Charge transfer with three strictly correlated electrons on 10 sites of a diamond lattice

A finite lattice model has three electrons, at most one per site. With coordinates in units of 1/√3, the sites are A (3,4,0), B (2,3,1), C (3,2,2), D (1,4,2), E (2,1,3), F (0,3,3), G (4,3,3), H (3,0,4), J (1,2,4), K (0,1,5). The Coulomb pair energy 120/r is rounded to w = 120, 73, 63, 52, 48, 42, 37, 32 at squared distances r² = 1, 8/3, 11/3, 16/3, 19/3, 8, 32/3, 43/3. For 0 ≤ x ≤ 0.6 the mean occupations are ρ = A x, B 0.3, C 0.4, D 0.3, E 0.4, F 0.3, G 0.3, H 0.2, J 0.6 − x, K 0.2. A plan is a mixture of configurations (lists of occupied sites) with these means, and V(x) is the least mean repulsion of any plan.

The pair energies are
    B   C   D   E   F   G   H   J   K
A 120  73  73  48  48  63  37  42  32
B     120 120  73  73  73  48  63  42
C          73 120  63 120  73  73  48
D              63 120  63  42  73  48
E                  73  73 120 120  73
F                      52  48 120  73
G                          63  63  42
H                              73  63
J                                 120

Lower bounds. For a potential u on the sites, let c be the least of repulsion minus summed u over the 120 configurations. Averaging over a plan gives V(x) ≥ c + Σ u_i ρ_i(x), a line of slope u_A − u_J. Each u below is optimal at the stated x, and a configuration that attains c is in brackets.
1. At x = 0, u = (0, 45, 80, 31, 102, 63, 45, 31, 120, 53) has c = 188 − 200 = −12 (ACJ) and Σuρ = 216.8 − 120x, so V ≥ 204.8 − 120x.
2. At x = 0.6, u = (37, 72, 77, 46, 62, 31, 46, 26, 35, 0) has c = 184 − 145 = 39 (ACF) and Σuρ = 140.3 + 2x, so V ≥ 179.3 + 2x.
3. Lines 1 and 2 cross at x ≈ 0.21, where u = (2, 52, 70, 32, 69, 31, 31, 16, 49, 0) has c = 188 − 121 = 67 (ACJ) and Σuρ = 132 − 47x, so V ≥ 199 − 47x.
4. Lines 1 and 3 cross at x ≈ 0.08, where u = (0, 35, 59, 31, 74, 46, 35, 20, 86, 36) has c = 188 − 145 = 43 (ACJ) and Σuρ = 160.1 − 86x, so V ≥ 203.1 − 86x.
5. Lines 2 and 3 cross at x ≈ 0.40, where u = (30, 73, 77, 53, 62, 38, 45, 19, 42, 0) has c = 184 − 145 = 39 (ACF) and Σuρ = 147.3 − 12x, so V ≥ 186.3 − 12x.
6. Lines 3 and 4 cross at x ≈ 0.11, where u = (1, 51, 69, 32, 69, 31, 30, 15, 50, 0) has c = 188 − 120 = 68 (ACJ) and Σuρ = 131.4 − 49x, so V ≥ 199.4 − 49x.
7. Lines 3 and 5 cross at x ≈ 0.36, where u = (8, 51, 66, 31, 62, 27, 34, 19, 42, 0) has c = 188 − 116 = 72 (ACJ) and Σuρ = 123.1 − 34x, so V ≥ 195.1 − 34x.

Upper bounds. At both ends, and wherever the highest line changes, a plan attains it:
x = 0: 0.3 CDJ + 0.3 EFG + 0.2 BHJ + 0.1 BEK + 0.1 CJK costs 0.3·219 + 0.3·198 + 0.2·184 + 0.1·188 + 0.1·241 = 204.8.
Lines 1 and 4, x = 1.7/34 = 0.05: 0.3 CDJ + 0.25 EFG + 0.2 BHJ + 0.1 BEK + 0.05 ACJ + 0.05 CFK + 0.05 EGK costs 0.3·219 + 0.25·198 + 0.2·184 + 0.1·188 + 0.05·188 + 0.05·184 + 0.05·188 = 198.8.
Lines 4 and 6, x = 3.7/37 = 0.1: 0.3 EFG + 0.2 BHJ + 0.2 CDJ + 0.1 ACJ + 0.1 BEK + 0.1 CDK costs 0.3·198 + 0.2·184 + 0.2·219 + 0.1·188 + 0.1·188 + 0.1·169 = 194.5.
Lines 6 and 3, x = 0.4/2 = 0.2: 0.2 ACJ + 0.2 BHJ + 0.2 CDK + 0.2 EFG + 0.1 BEF + 0.1 DEG costs 0.2·188 + 0.2·184 + 0.2·169 + 0.2·198 + 0.1·219 + 0.1·199 = 189.6.
Lines 3 and 7, x = 3.9/13 = 0.3: 0.2 AEF + 0.2 CDK + 0.1 ACJ + 0.1 BEG + 0.1 BGJ + 0.1 BHJ + 0.1 CFH + 0.1 DEG costs 0.2·169 + 0.2·169 + 0.1·188 + 0.1·219 + 0.1·199 + 0.1·184 + 0.1·184 + 0.1·199 = 184.9.
Lines 7 and 5, x = 8.8/22 = 0.4: 0.3 AEF + 0.2 CDH + 0.1 ACJ + 0.1 BEG + 0.1 BGJ + 0.1 BGK + 0.1 CDK costs 0.3·169 + 0.2·188 + 0.1·188 + 0.1·219 + 0.1·199 + 0.1·157 + 0.1·169 = 181.5.
Lines 5 and 2, x = 7/14 = 0.5: 0.2 AEF + 0.2 BGK + 0.2 CDH + 0.1 ACF + 0.1 ACJ + 0.1 ADE + 0.1 BEG costs 0.2·169 + 0.2·157 + 0.2·188 + 0.1·184 + 0.1·188 + 0.1·184 + 0.1·219 = 180.3.
x = 0.6: 0.2 ACF + 0.2 ADE + 0.2 BEG + 0.1 ACK + 0.1 AFH + 0.1 BGK + 0.1 CDH costs 0.2·184 + 0.2·184 + 0.2·219 + 0.1·153 + 0.1·133 + 0.1·157 + 0.1·188 = 180.5.
Mixing neighbouring plans attains it in between, so V is exact throughout. Its greatest sag below its end-to-end chord is 7.75, and relative to that the largest gap was 122% with 2 lines, 18% with 3 or 4 and 11% with 5 or 6.

At a kink two potentials are optimal, so their difference stops a combination of counts n from fluctuating:
x | slope | in every optimal plan
0.05 | −120 → −86 | 17n(AD) + 7n(BG) + 6n(H) − 4n(C) − 11n(E) − 17n(J) = −4
0.1 | −86 → −49 | 21n(B) + 15n(C) + 6n(AD) − 10n(F) − 31n(JK) = −10, and also n(FJK) = 1
0.2 | −49 → −47 | 2n(J) + n(DEFK) = 2
0.3 | −47 → −34 | 13n(A) + 10n(GH) + 7n(K) + 6n(BD) + 3n(CF) = 16, and also n(AGHK) = 1
0.4 | −34 → −12 | 2n(ABD) + n(CFG) = 3
0.5 | −12 → 2 | 14n(AH) + 8n(G) + 7n(CEK) + 6n(B) = 21, and also n(ABH) = 1
For any bias b between −86 and −49, V(x) − bx is least at x = 0.1.